The valence s population of Ga in quartet GaC from density matrices under an energy cap

GaC has a bond of 2.02 Å, with z pointing from Ga to C. Ĥ is the Coulomb Hamiltonian of 7 electrons (30 more are frozen) in 8 orbitals: 8σ² 9σ² 10σ¹ 4π² of Hartree–Fock (ROHF) in cc-pVTZ, and the 3 virtual combinations closest to the STO-3G space. Its rounded integrals define a finite-basis problem, not the continuum one. Energies are in mEh, with totals counted from E(ROHF) = −1961.034 Eh. The spin-averaged Fock levels are 8σ −719 (71% on C), 9σ −386 (89% on Ga), 10σ −141 (84% on C), 4π −112 (90% on C), 5π 157 (90% on Ga) and 11σ 413 (67% on Ga). Percentages are uncertified weights of orbitals on atoms and, below, of vectors in excitations i → a of the ROHF determinant (only the largest are listed).

ψ is the lowest of 352 ⁴A₂ states (in C₂v), and A is the valence s population of Ga, the number of electrons in that atomic orbital. Operators are projected on these states. Atomic orbitals are the valence STO-3G functions, projected on the active orbitals and Löwdin-orthogonalized. Enclose ⟨A⟩ in ψ by semidefinite programs over the 352 elements of the spin-averaged one- and two-electron density matrices, given the electron number N, the spin S and an upper bound U on the energy. Only the mean of S² is imposed, which is weaker than working in the state of largest S_z. Bounds are rounded outwards. Widths are taken from the printed bounds; other table entries, intermediate steps and diagnostics use unrounded values.

The one-electron matrix of A has the rounded eigenvalues 0 (×7), 1. Filling the unrounded ones from either end with 5 up spins and 2 down spins gives A₋ = 0 ≤ A ≤ A₊ = 2. Shell by shell, ROHF gives 2×0.1742 (8σ) + 2×0.7562 (9σ) + 0.0023 (10σ) ≈ 1.863. Every state has ⟨O†O⟩ ≥ 0 for O ~ aa (D), a†a† (Q) and a†a (G), and ⟨O†O + OO†⟩ ≥ 0 for aaa (T1) and a†aa (T2). For O ~ a†a that keep its spin and spatial symmetry, the eigenstate ψ also obeys 8 Brillouin equations ⟨[Ĥ, O]⟩ = 0 (B) and, being the lowest, stability, ⟨[O†, [Ĥ, O]]⟩ ≥ 0 (St). So ⟨A⟩ lies between the extremes of A over all density matrices that pass these tests and have ⟨Ĥ⟩ ≤ U; no gap is needed. With U = −45.94, from full CI, verified dual solutions give these intervals, whose widths are in units of 0.0672, the distance from ROHF's 1.8632 to the uncertified true 1.7960:
conditions | largest block | seconds | energy ≥ | ⟨A⟩ | width
D and occupations ≤ 2 | 16 | 0.36 | −1797 | [A₋, A₊] | 30
DQ | 16 | 0.62 | −1111 | [A₋, 2.00] | 30
DQG | 24 | 1.1 | −83 | [1.35, 1.95] | 8.9
DQG + B | 24 | 1.2 | −83 | [1.41, 1.89] | 7.1
DQG + T1 + T2 | 160 | 23 | −53.4 | [1.62, 1.88] | 3.9
DQG + T1 + T2 + B | 160 | 24 | −53.4 | [1.65, 1.85] | 3.0

B removes 20% of the DQG width. It cannot raise the energy bound, since the relaxed set is closed under orbital rotations. T1 and T2 take the distance from that bound to U from 37.06 to 7.46, for which a square-root law predicts a width of 0.6×√(7.46/37.06) ≈ 0.27; it is 0.26. Keeping occupations between 0 and 2, DQG + B gives [1.21, 1.90] without D, [1.22, 1.90] without Q and [A₋, 1.97] without G.

On states of this N and S, with the squares O†O sorted by O's spin, the DQG certificates read, with rounded multipliers, A − 1.35 ⪰ 0.00642(U − Ĥ) + squares, whose mean in ψ includes 45% from singlet G, 21% from singlet D and 16% from triplet G; and 1.95 − A ⪰ 0.00176(U − Ĥ) + squares, whose mean in ψ includes 35% from triplet G, 34% from singlet G and 12% from singlet D. DQG's extreme one-electron density matrices (uncertified) differ most in:
element | of A | at the minimum | in ψ | at the maximum
9σ | 0.756 | 1.494 | 1.909 | 1.940
9σ–11σ | 0.226 | −0.103 | 0.022 | 0.234
9σ–10σ | 0.042 | −0.269 | −0.107 | −0.021
4π–5π | 0 | 0.228 | 0.064 | 0.075
The minimum has |⟨[Ĥ, O]⟩| = 120 for the rotation of 9σ into 11σ, and a violated doublet T2 condition, led by a†(9σ) a(9σ) a(9σ). The maximum has |⟨[Ĥ, O]⟩| = 270 for the rotation of 9σ into 11σ, and a violated doublet T2 condition, led by a†(10σ) a(8σ) a(11σ).

Looser caps give these intervals, beside the extremes over genuine states under the same cap:
cap U | all ⁴A₂ states (uncertified) | DQG | DQG + B | DQG + B + St
none | – | [A₋, A₊] | [A₋, A₊] | [0.00, 1.99]
0 (ROHF) | [1.39, 1.97] | [1.10, 1.99] | [1.17, 1.91] | [1.17, 1.91]
−43.5 (CISD) | [1.72, 1.85] | [1.34, 1.95] | [1.40, 1.89] | [1.40, 1.89]
−45.94 (full CI) | [1.7918, 1.8001] | [1.35, 1.95] | [1.41, 1.89] | [1.41, 1.89]

The ROHF value, 1.863, is first excluded by DQG + T1 + T2 + B, and that proves that correlation in this space lowers ⟨A⟩ by 0.01 to 0.22.